A particle in a polyiamond of 46 triangles

·· ·· ·· ·· ▲A ·· ▲B ·· ·· ·· ·· ·· ·· ··
·· ·· ·· ▲C ▼D ▲E ▼F ▲G ·· ·· ·· ·· ·· ··
·· ·· ▲H ·· ·· ▼I ▲J ▼K ▲L ·· ·· ·· ·· ··
·· ▲M ▼N ▲O ▼P ▲Q ▼R ▲S ▼T ▲U ▼V ▲W ·· ··
·· ▼X ▲Y ▼Z ▲a ▼b ▲c ▼d ▲e ▼f ·· ▼g ▲h ▼i
▼j ▲k ▼l ▲m ▼n ▲o ▼p ▲q ▼r ·· ·· ·· ▼s ··
·· ▼t ·· ·· ·· ·· ·· ·· ·· ·· ·· ·· ·· ··

These equilateral triangles of side 1 are joined along their common edges. Bound the lowest eigenvalue λ₁ of the continuum −∇² with hard walls. How fast do the bounds converge?

Bounds are rounded outwards (lower ones down, upper ones up), and the tabulated levels μ are rounded down. Gaps and errors come from the printed numbers.

The area is 23√3/2, so Faber–Krahn gives λ₁ ≥ 0.9121. Along the three lattice directions, chord lengths ℓ are at most (6, 5, 5) in R; (6, 5, 4) in S; (5, 5, 4) in a, d and n. Each chord costs at least π²/ℓ², |∇ψ|² is 2/3 of the three squared derivatives' sum, and no triangle, listed or not, has a smaller Σ1/ℓ² than the first, so λ₁ ≥ (2π²/3)(1/36 + 1/25 + 1/25) ≥ 0.7091.

Crouzeix–Raviart functions are linear on each triangle and match only at edge midpoints. Their lowest level μ obeys μu = 16u − 4s, where s sums u over the other edges of an edge's two triangles. By Collatz–Wielandt, the largest s/u for any positive u on the 54 inner edges bounds μ from below:

edge | u | s | s/u ≤
AD | 5 | 5 + 11 = 16 | 3.200
BF | 7 | 13 + 12 = 25 | 3.572
CD | 5 | 5 + 11 = 16 | 3.200
DE | 11 | 5 + 5 + 13 + 16 = 39 | 3.546
EF | 13 | 7 + 11 + 16 + 12 = 46 | 3.539
EI | 16 | 11 + 13 + 34 = 58 | 3.625
FG | 12 | 7 + 13 + 23 = 43 | 3.584
GK | 23 | 12 + 42 + 29 = 83 | 3.609
HN | 15 | 17 + 34 = 51 | 3.400
IJ | 34 | 16 + 42 + 64 = 122 | 3.589
JK | 42 | 23 + 34 + 64 + 29 = 150 | 3.572
JR | 64 | 34 + 42 + 77 + 79 = 232 | 3.625
KL | 29 | 23 + 42 + 38 = 103 | 3.552
LT | 38 | 29 + 66 + 42 = 137 | 3.606
MN | 17 | 15 + 12 + 34 = 61 | 3.589
MX | 12 | 17 + 26 = 43 | 3.584
NO | 34 | 15 + 17 + 39 + 52 = 123 | 3.618
OP | 39 | 34 + 52 + 55 = 141 | 3.616
OZ | 52 | 34 + 39 + 49 + 67 = 189 | 3.635
PQ | 55 | 39 + 77 + 82 = 198 | 3.600
QR | 77 | 64 + 55 + 82 + 79 = 280 | 3.637
Qb | 82 | 55 + 77 + 81 + 85 = 298 | 3.635
RS | 79 | 64 + 77 + 66 + 80 = 287 | 3.633
ST | 66 | 38 + 79 + 80 + 42 = 239 | 3.622
Sd | 80 | 79 + 66 + 81 + 63 = 289 | 3.613
TU | 42 | 38 + 66 + 21 + 27 = 152 | 3.620
UV | 21 | 42 + 27 + 7 = 76 | 3.620
Uf | 27 | 42 + 21 + 34 = 97 | 3.593
VW | 7 | 21 + 3 = 24 | 3.429
Wg | 3 | 7 + 2 = 9 | 3.000
XY | 26 | 12 + 49 + 33 = 94 | 3.616
YZ | 49 | 52 + 26 + 33 + 67 = 178 | 3.633
Yl | 33 | 26 + 49 + 21 + 24 = 120 | 3.637
Za | 67 | 52 + 49 + 81 + 60 = 242 | 3.612
ab | 81 | 82 + 67 + 60 + 85 = 294 | 3.630
an | 60 | 67 + 81 + 33 + 36 = 217 | 3.617
bc | 85 | 82 + 81 + 81 + 65 = 309 | 3.636
cd | 81 | 80 + 85 + 65 + 63 = 293 | 3.618
cp | 65 | 85 + 81 + 37 + 33 = 236 | 3.631
de | 63 | 80 + 81 + 34 + 32 = 227 | 3.604
ef | 34 | 27 + 63 + 32 = 122 | 3.589
er | 32 | 63 + 34 + 18 = 115 | 3.594
gh | 2 | 3 + 1 + 1 = 5 | 2.500
hi | 1 | 2 + 1 = 3 | 3.000
hs | 1 | 2 + 1 = 3 | 3.000
jk | 8 | 21 + 8 = 29 | 3.625
kl | 21 | 33 + 8 + 8 + 24 = 73 | 3.477
kt | 8 | 8 + 21 = 29 | 3.625
lm | 24 | 33 + 21 + 33 = 87 | 3.625
mn | 33 | 60 + 24 + 36 = 120 | 3.637
no | 36 | 60 + 33 + 37 = 130 | 3.612
op | 37 | 65 + 36 + 33 = 134 | 3.622
pq | 33 | 65 + 37 + 18 = 120 | 3.637
qr | 18 | 32 + 33 = 65 | 3.612

So μ ≥ 16 − 4×40/11 = 16/11, from QR, Yl, mn and pq. Liu's bound 1/λ₁ ≤ 1/μ + (0.1893h)² allows for what such functions miss on triangles of side h. With h = 1 it gives λ₁ ≥ 1.382. From above, take a continuous piecewise linear ψ with these values on the lattice with h = 1/2, where dots lie on the wall:

                     ·       ·
                   ·   ·   ·   ·
                 ·   0   ·   1   ·
               ·   0   1   1   1   ·
             ·   ·   ·   2   3   3   ·
           ·   ·       ·   4   6   5   ·
         ·   2   ·   ·   ·   8  10   6   ·   ·   ·
       ·   3   6   7   9  12  14  12   7   2   0   ·
     ·   3   7  11  14  16  17  16  11   5   ·   0   ·   ·   ·
       ·   5  10  14  17  18  17  13   7   ·   ·   0   0   ·
 ·   ·   ·   6  10  13  15  14  12   7   ·       ·   0   ·
   ·   0   2   5   7   8   8   7   5   ·           ·   ·
     ·   0   ·   ·   ·   ·   ·   ·   ·               ·
       ·   ·
         ·

With Σψ² = 4981 and Σψψ′ = 13317 over neighbouring pairs, λ₁ ≤ 32(14943 − 13317)/(14943 + 13317) ≤ 1.842. On finer meshes, the same two methods give:

h | edges | μ | lower | upper | gap/upper | time
1/2 | 246 | 1.63865 | 1.6149 | 1.8261 | 12% | 10 ms
1/4 | 1044 | 1.684697 | 1.67836 | 1.75334 | 4.3% | 20 ms
1/8 | 4296 | 1.702734 | 1.70111 | 1.72919 | 1.6% | 60 ms
1/16 | 17424 | 1.70993 | 1.70952 | 1.72052 | 0.64% | 0.8 s (also bounding λ₂ to λ₅)

Given λ₂ ≥ 3.01 from the last mesh, Lehmann–Goerisch with 3937 quartic functions narrows this to 1.714947 ≤ λ₁ ≤ 1.715003.

Against λ₁ ≈ 1.71498, halving h divides the lower bound's error by 2.73, 2.64 and 2.54 in turn, and the upper bound's by 2.90, 2.70 and 2.56. The widest corners are 300°, where ψ grows as r^(3/5), so the factor should tend to 2^(6/5) = 2.30 rather than 4.